Moment hierarchy for the transverse-field Ising ferromagnet on the frustrated bilayer kagome lattice, J = (−0.5, −0.5, −1), h = 5

Spins 1/2 with Pauli matrices X, Y, Z sit on the infinite frustrated bilayer kagome lattice. Its 2D cell has six sites (A1 to A6), and A3(−1,1) is A3 shifted by (−1,1) cells. Each cell's 27 bonds form three symmetry classes:
class 1, J₁ = −0.5: A1–A3, A1–A3(−1,1), A1–A5, A1–A5(0,1), A2–A4, A2–A4(1,−1), A2–A6, A2–A6(1,0), A3–A5, A3–A5(1,0), A4–A6, A4–A6(0,1) (in a layer, making separate nets)
class 2, J₂ = −0.5: A1–A4, A2–A3, A5–A6 (rungs, making dimers)
class 3, J₃ = −1: A1–A2, A1–A2(−1,1), A1–A6, A1–A6(0,1), A2–A5, A2–A5(1,0), A3–A4, A3–A4(1,−1), A3–A6, A3–A6(1,0), A4–A5, A4–A5(0,1) (diagonals between the layers, making a connected net)
H = Σ J ZᵢZⱼ − h Σ Xᵢ counts each bond once, with h = 5. Bound the ground-state energy per site, e.

Bounds and proved ranges are rounded outwards (lower ends down, upper ends up). Gaps and percentages come from the printed numbers.

Let z₁, z₂, z₃ be the means of ⟨ZZ⟩ over each class and x that of ⟨X⟩ over the sites. Then e = −z₁ − 0.25 z₂ − 2z₃ − 5x. Squares give a first bound. Products are symmetrized, so that anticommuting strings cancel, and a string outside H is bounded by ±1.
Call A1 site 0 and A3, A5, A5(0,1), A3(−1,1), A4, A2, A6, A6(0,1), A2(−1,1) sites 1 to 9, with T₁ = Z₀Z₁+Z₀Z₂+Z₀Z₃+Z₀Z₄, T₂ = Z₀Z₅, T₃ = Z₀Z₆+Z₀Z₇+Z₀Z₈+Z₀Z₉ and T₄ = X₀. For V = −1.2 + 0.06 T₁ + 0.07 T₂ + 0.11 T₃ + T₄,
  0 ≤ V² = 1.44 − 0.144 T₁ − 0.168 T₂ − 0.264 T₃ − 2.4 T₄ + 0.0036 T₁² + 0.0084 T₁T₂ + 0.0132 T₁T₃ + 0.12 T₁T₄ + 0.0049 T₂² + 0.0154 T₂T₃ + 0.14 T₂T₄ + 0.0121 T₃² + 0.22 T₃T₄ + T₄².
On average T₁ = 4z₁, T₂ = z₂, T₃ = 4z₃, T₄ = x, T₁² ≤ 12 + 4z₁, T₁T₂ = 4z₃, T₁T₃ ≤ 8 + 4z₂ + 4z₃, T₁T₄ = 0, T₂² = 1, T₂T₃ = 4z₁, T₂T₄ = 0, T₃² ≤ 12 + 4z₁, T₃T₄ = 0 and T₄² = 1, so −0.4516 z₁ − 0.1152 z₂ − 0.9696 z₃ − 2.4 x ≥ −2.7389.
Multiplying by 2.063 gives e ≥ −5.65036 + R, with the remainder R = −0.06835 z₁ − 0.01235 z₂ + 0.00029 z₃ − 0.0488 x (rounded away from zero). Since z₁ ≤ 1, z₂ ≤ 1, z₃ ≥ −1 and x ≤ 1, R ≥ −0.12979. So e ≥ −5.7802.

Any state bounds e from above. These repeat a unit along the given cell vectors, perhaps with commuting or disjoint gates on top, so that interval arithmetic can evaluate them on the infinite lattice.
optimized unit | repeated by | e ≤
six unentangled spins | (1,0) (0,1) | −5.1730
six spins with 27 commuting gates exp(−iθSᶻSᶻ), one a bond, in local axes | (1,0) (0,1) | −5.2225
one 16-site and one 2-site cluster | (1,1) (1,−2) | −5.2024
one 12-site cluster joined by three 4-site gates | (1,0) (1,−2) | −5.2168

The matrix ⟨P†Q⟩ over any list of operators is positive semidefinite in every state. A ground state averaged over symmetries keeps its energy, so entries can be equated under translations and 24 point operations, and many vanish or coincide by spin symmetries and time reversal. Optimizing over the remaining entries, or moments, is a semidefinite program, whose dual certificate is verified in interval arithmetic. The list is centred on A1, with 1 included, and reach is the sum of an operator's sites' distances from the centre, in bonds. For example, with A1, A3, A4, A2 as sites 0 to 3, the matrix's real part includes
P \ Q | Z₀ | Z₁ | Z₂ | Z₃ | iY₀
Z₀ | 1 | z₁ | z₂ | z₃ | x
Z₁ | z₁ | 1 | z₃ | z₂ | 0
Z₂ | z₂ | z₃ | 1 | z₁ | 0
Z₃ | z₃ | z₂ | z₁ | 1 | 0
iY₀ | x | 0 | 0 | 0 | 1

rung | operators added (how many) | moments | e ≥ | relative gap to −5.2225 | uncertified z₁, z₂, z₃, x | seconds
1 | X, Y, Z to reach 1 (30); H's own bond strings to reach 1 (9) | 36 | −5.3594 | 2.6% | 0.38, 0.38, 0.40, 0.82 | <0.1
2 | X, Y, Z to reach 3 (162); H's own bond strings to reach 3 (61) | 351 | −5.2781 | 1.1% | 0.36, 0.38, 0.39, 0.81 | 0.3
3 | other Pauli strings on bonds to reach 2 (232) | 1375 | −5.2508 | 0.54% | 0.33, 0.34, 0.35, 0.83 | 3
4 | X, Y, Z to reach 5 (402); H's own bond strings to reach 4 (85); other Pauli strings on bonds to reach 3 (488) | 4162 | −5.2424 | 0.38% | 0.33, 0.34, 0.35, 0.83 | 35

Starting from rung 3's −5.2508, each group of operators is either dropped or extended by one shell, and the extensions' gains were used to choose rung 4:
operators | e ≥ if dropped | next reach (how many) | moments | e ≥ if extended
X, Y, Z | −5.3095 | 4 (270) | 1796 | −5.2469
H's own bond strings | −5.2509 | 4 (85) | 1541 | −5.2508
other Pauli strings on bonds | −5.2781 | 3 (488) | 2959 | −5.2468
Dropping X, Y, Z costs most, 0.0587 or 207% of that rung's gap.

Rung 4 raises the −5.7802 worked out above to −5.2424, with a separate certificate that isn't printed. So −5.2424 ≤ e ≤ −5.2225, which is 0.0495 to 0.0694 below the unentangled state's −5.1730. Quantum Monte Carlo on 864 sites at temperature 1/10 gives an uncertified −5.2310 ± 0.0019. Minimizing and maximizing a mean under rung 3 and e ≤ −5.2225 bounds it too.
symmetry-averaged mean | rung 4, uncertified | best trial state | proved range
z₁ | 0.327 | 0.341 | 0.163 to 0.484
z₂ | 0.340 | 0.349 | 0.165 to 0.497
z₃ | 0.347 | 0.359 | not run
x | 0.827 | 0.815 | 0.726 to 0.925
ZZ on A1–A3(−1,0) (2 steps) | 0.292 | not run | 0.103 to 0.469
ZZ on A1–A1(0,1) (2 steps) | 0.291 | not run | 0.103 to 0.468
ZZ on A1–A1(1,0) (3 steps) | 0.283 | not run | 0.078 to 0.468
ZZ on A1–A4(1,0) (3 steps) | 0.283 | not run | not run
ZZ on A1–A1(1,1) (4 steps) | 0.271 | not run | not run

At other values of h, rung 3 and a state with commuting gates, its repeating unit and angles chosen afresh for each row, give these bounds, beside the rung's uncertified means:
h | e ≥ | e ≤ | relative gap | z₁ | z₂ | z₃ | x | ZZ on A1–A3(−1,0)
2 | −3.5599 | −3.5587 | 0.034% | 0.90 | 0.90 | 0.90 | 0.31 | 0.90
3 | −3.9530 | −3.9478 | 0.13% | 0.78 | 0.78 | 0.78 | 0.48 | 0.77
4 | −4.5139 | −4.4992 | 0.33% | 0.59 | 0.59 | 0.59 | 0.65 | 0.57
6 | −6.1532 | −6.1362 | 0.28% | 0.11 | 0.13 | 0.14 | 0.95 | 0.06
7 | −7.1203 | −7.1130 | 0.10% | 0.07 | 0.09 | 0.10 | 0.98 | 0.02
9 | −9.0867 | −9.0841 | 0.029% | 0.04 | 0.05 | 0.07 | 0.99 | 0.01